One qubit and one mode with anisotropic coupling

With Pauli matrices X, Y, Z and an untruncated oscillator a, in units of a's quantum,
H = 0.25Z + a†a + [(X − 0.5iY)a† + h.c.].
Bound the ground energy E from below, by sums of squares and by constraints on the ground state's moments.

Bounds are rounded outwards (lower ones down, upper ones up). Gaps and percentages come from the printed numbers, unless stated otherwise.

H is real and commutes with Z(−1)^(a†a). A Ritz state with up to 10 quanta gives E ≤ −1.16391, which is S ≈ 0.914 below the uncoupled level at −0.250. Dropping the square A†A with A = X − 0.5iY + a leaves −1.25 − 0.75Z, so E ≥ −2.0000, a gap of 0.91 S.

Any other squares A†A may be dropped too, if what remains acts on the qubit alone. Letting A combine a, a† and qubit operators of the same symmetry gives −1.4641, closing 64% of that gap. Further terms in A, the best pair first:
Za and Za†: −1.2063, 95% closed.

Rounded, such a certificate is H = R + Σ Qᵢⱼvᵢ†vⱼ, with Q positive semidefinite and given by its lower triangle:
v = (X, iY, a, a†, Za, Za†),
Q = [0.54; −0.04, 0.54; 0.39, −0.14, 0.41; 0.11, 0.11, 0, 0.09; −0.14, 0.39, −0.08, 0, 0.41; 0.11, 0.11, 0, 0.08, 0, 0.09].
Expanding reproduces H's terms with oscillators, here up to adjoints:
Xa: 0.39 + 0.11 + 0.39 + 0.11 = 1
iYa: 0.14 + 0.11 + 0.14 + 0.11 = 0.5
a†a: 0.41 + 0.09 + 0.41 + 0.09 = 1
Za†a: −2·0.08 + 2·0.08 = 0
What remains is R = −1.26 + 0.01Z, whose lowest eigenvalue gives E ≥ −1.27. This short version closes 87% of the first gap.

Allowing every A that is linear in the oscillator is the same as minimizing ⟨H⟩ over moments of degree 2 with all ⟨A†A⟩ ≥ 0, and gives −1.2063. An eigenstate also has ⟨[H, O]⟩ = 0, which that optimum violates. For example, with shares from unrounded bounds:
[H, Xa] = −1 − 0.5Z − Xa + 0.5iYa + Za² − Za†a has the mean 0.21. Imposed alone, it closes 34% of what is left.
[H, iYa] = −0.5 − Z + 0.5Xa − iYa − 2(Za² + Za†a) has the mean −0.21. Imposed alone, it closes 4.6% of what is left.
A ground state has ⟨O†[H, O]⟩ ≥ 0 as well, since O cannot lower its energy. One case limits the fourth moment:
O = a²: ⟨2Xa†²a − iYa†²a + 2a†²a²⟩ ≤ 0.

In the table O runs over the products whose commutator fits the degree, and ⟨Oᵢ†[H, Oⱼ]⟩ is a positive matrix.
constraints | moments | lower bound | gap/S | time
degree 2: squares | 7 | −1.2063 | 0.046 | 10 ms
and [H, O] | 7 | −1.1901 | 0.029 | 10 ms
and O†[H, O] | 7 | −1.1901 | 0.029 | 20 ms
degree 4: squares alone | 17 | −1.2063 | 0.046 | 20 ms
and O†[H, O] for O = a² | 17 | −1.1674 | 0.0038 | 20 ms
and [H, O] | 17 | −1.1656 | 0.0018 | 20 ms
and O†[H, O] | 17 | −1.16426 | 3.8e-4 | 30 ms
Squares of degree 4 alone gain nothing, as their quartic terms cannot cancel. The solver's residuals are bounded with the ground state's ‖aᵏψ‖ ≤ 1.5ᵏ, which follows from taking those powers for O. Maximizing ⟨H⟩ under the last row's constraints gives E ≤ −1.150 with no trial state.

With ⟨H⟩ held below the Ritz bound, the sixth row encloses these moments of the equal mixture of ground states:
moment | first row's optimum (uncertified) | proved
⟨Z⟩ | 0.117 | [0.094, 0.101]
⟨Xa⟩ | −0.921 | [−0.834, −0.829]
⟨iYa⟩ | −0.268 | [−0.259, −0.253]
⟨a²⟩ | 0.787 | [0.700, 0.707]
⟨a†a⟩ | 0.874 | [0.727, 0.735]